Order of two Bloch levels at Γ in a rectangular lattice with plane group p2gg

A particle in the infinite continuum has H = −∇² + V, with

V = −3 C₁ − 2 C₂
C₁ = cos x cos y
C₂ = sin 2x sin y

The coordinates are the phases bᵢ·r of the cell's reciprocal basis, so ∇² = ∂x² + 2∂y², with energies in units of ħ²b₁²/2m. Reciprocal vectors G = (h, j) have integer entries, and |G|² = h² + 2j².

At Bloch vector k = (0, 0), sector A is even under (x, y) → (−x + π, y + π), and odd under (−x, −y). Sector B is even under (−x, −y), and odd under (−x + π, y + π). Bound their lowest levels, E_A and E_B, and Δ = E_B − E_A.

Bounds are rounded outwards (lower ones down, upper ones up). Percentages, and bounds on Δ for this V, come from the printed numbers.

Term by term V ≥ −(3×1 + 2×1) = −5, and subdividing the cell proves V ≥ v = −3.13.

Sector A has symmetrized waves of kinetic energy 1, 3, 6, …, of which nine are needed.

function | kinetic energy t | mean square
f₁ = sin x | 1 | 1/2
f₂ = cos x sin y | 3 | 1/4
f₃ = sin 2x cos y | 6 | 1/4
f₄ = sin 2y | 8 | 1/2
f₅ = sin 3x | 9 | 1/2
f₆ = sin x cos 2y | 9 | 1/4
f₇ = cos 3x sin y | 11 | 1/4
f₈ = cos 2x sin 2y | 12 | 1/4
f₉ = sin 3x cos 2y | 17 | 1/4

C₁f₁ = (1/2) f₃
C₂f₁ = (1/2) f₂ − (1/2) f₇
Vf₁ = −f₂ − 1.5 f₃ + f₇
C₁f₂ = (1/4) f₄ + (1/4) f₈
C₂f₂ = (1/4) f₁ + (1/4) f₅ − (1/4) f₆ − (1/4) f₉
Vf₂ = −0.5 f₁ − 0.75 f₄ − 0.5 f₅ + 0.5 f₆ − 0.75 f₈ + 0.5 f₉

So f₁ has energy θ = 1, and squared couplings (after normalization) w₂ = 1²/2 = 0.5, w₃ = 1.5²/2 = 1.125 and w₇ = 1²/2 = 0.5. Orthogonal to f₁ and f₂, H ≥ t + v ≥ 6 − 3.13 = 2.87. So E = 0.27 is a lower bound if the Schur complement of H − E on f₁ and f₂ is nonnegative. Each other function lowers that by at most the product of its couplings over t + v − E, which leaves 1/2 × [[a, b], [b, c]], with
a = 0.73 − 1.125/2.6 − 0.5/7.6 ≥ 0.231
c = 1.365 − 0.5625/4.6 − 0.375/5.6 − 0.28125/8.6 − 0.125/13.6 ≥ 1.133
b = −0.5
As a > 0 and ac ≥ b², E_A ≥ 0.27. From above, f₁ + u f₂ has energy (1 − u + 1.5 u²)/(1 + 0.5 u²), and u = 0.45 gives E_A ≤ 0.78.

Sector B starts at t = 1, 2, 3, …, of which seven are needed.

function | t | mean square
g₁ = cos x | 1 | 1/2
g₂ = cos y | 2 | 1/2
g₃ = sin x sin y | 3 | 1/4
g₄ = cos 2x cos y | 6 | 1/4
g₅ = cos x cos 2y | 9 | 1/4
g₆ = sin 3x sin y | 11 | 1/4
g₇ = sin 2x sin 2y | 12 | 1/4

C₁g₁ = (1/2) g₂ + (1/2) g₄
C₂g₁ = (1/2) g₃ + (1/2) g₆
Vg₁ = −1.5 g₂ − g₃ − 1.5 g₄ − g₆
C₁g₂ = (1/2) g₁ + (1/2) g₅
C₂g₂ = (1/2) g₇
Vg₂ = −1.5 g₁ − 1.5 g₅ − g₇

Here θ = 1, and w₂ = 1.5² = 2.25, w₃ = 1²/2 = 0.5, w₄ = 1.5²/2 = 1.125 and w₆ = 1²/2 = 0.5. Keeping g₁ and g₂, with E = −0.88 below 3 − 3.13:
a = 1.88 − 0.5/0.75 − 1.125/3.75 − 0.5/8.75 ≥ 0.856
c = 2.88 − 1.125/6.75 − 0.5/9.75 ≥ 2.662
b = −1.5
As a > 0 and ac ≥ b², E_B ≥ −0.88. From above, g₁ + u g₂ has energy (1 − 3 u + 2 u²)/(1 + u²), and u = 0.72 gives E_B ≤ −0.08.

So far −1.66 ≤ Δ ≤ −0.35, which already puts B lower. Now let P project on a sector's n functions of least kinetic energy, listed above or not. Ritz's upper bound ignores the rest. Schur's lower bound keeps the couplings to them, but lowers V to −3.13 among them. Aronszajn's lowers W = V + 3.13 ≥ 0 to WP(PWP)⁻¹PW, and also bounds the second level, which Temple's inequality needs.

sector | n | Ritz (upper) | Schur | Aronszajn | Temple | (upper − best lower)/splitting | time
A | 1 | 1.00 | −0.56 | −0.38 | no bound | 155% | 3 ms
A | 3 | 0.59 | 0.43 | 0.46 | 0.18 | 15% | 3 ms
A | 7 | 0.4976 | 0.4917 | 0.4920 | 0.4686 | 0.63% | 3 ms
A | 16 | 0.493028 | 0.492982 | 0.492983 | 0.492460 | 0.0051% | 3 ms
A | 36 | 0.49298754 | 0.49298753 | 0.49298753 | 0.49298738 | 1.1×10⁻⁶% | 4 ms
B | 1 | 1.00 | −2.04 | −1.38 | no bound | 268% | 3 ms
B | 3 | −0.18 | −0.52 | −0.47 | −0.86 | 33% | 3 ms
B | 7 | −0.369 | −0.405 | −0.402 | −0.492 | 3.7% | 3 ms
B | 17 | −0.396056 | −0.396109 | −0.396108 | −0.396631 | 0.0058% | 3 ms
B | 38 | −0.39610479 | −0.39610481 | −0.39610481 | −0.39610495 | 2.2×10⁻⁶% | 5 ms

Hence −0.88909235 ≤ Δ ≤ −0.88909232, and B is lower. Among all the levels at this k (uncertified), E_A is band 3 and E_B is band 2.

First-order perturbation theory gives Δ = 0, missing the splitting. Second order gives 1 − 0.5/2 − 1.125/5 − 0.5/10 ≈ 0.475 for A, which is provably too low, by about 2.0% of |Δ|. For B it gives 1 − 2.25/1 − 0.5/2 − 1.125/5 − 0.5/10 ≈ −1.775, which is provably too low, by about 155% of |Δ|.

By Hellmann–Feynman, ⟨C⟩ is a level's slope in that term's amplitude. Every term has mean 0 in f₁ and g₁. The means in the converged states are uncertified, and the last column is proved.

term | mean in state A | in state B | Δ without the term
C₁ | 0.15 | 0.55 | [−0.000001, 0.000001]
C₂ | 0.26 | 0.14 | [−1.04, −1.03]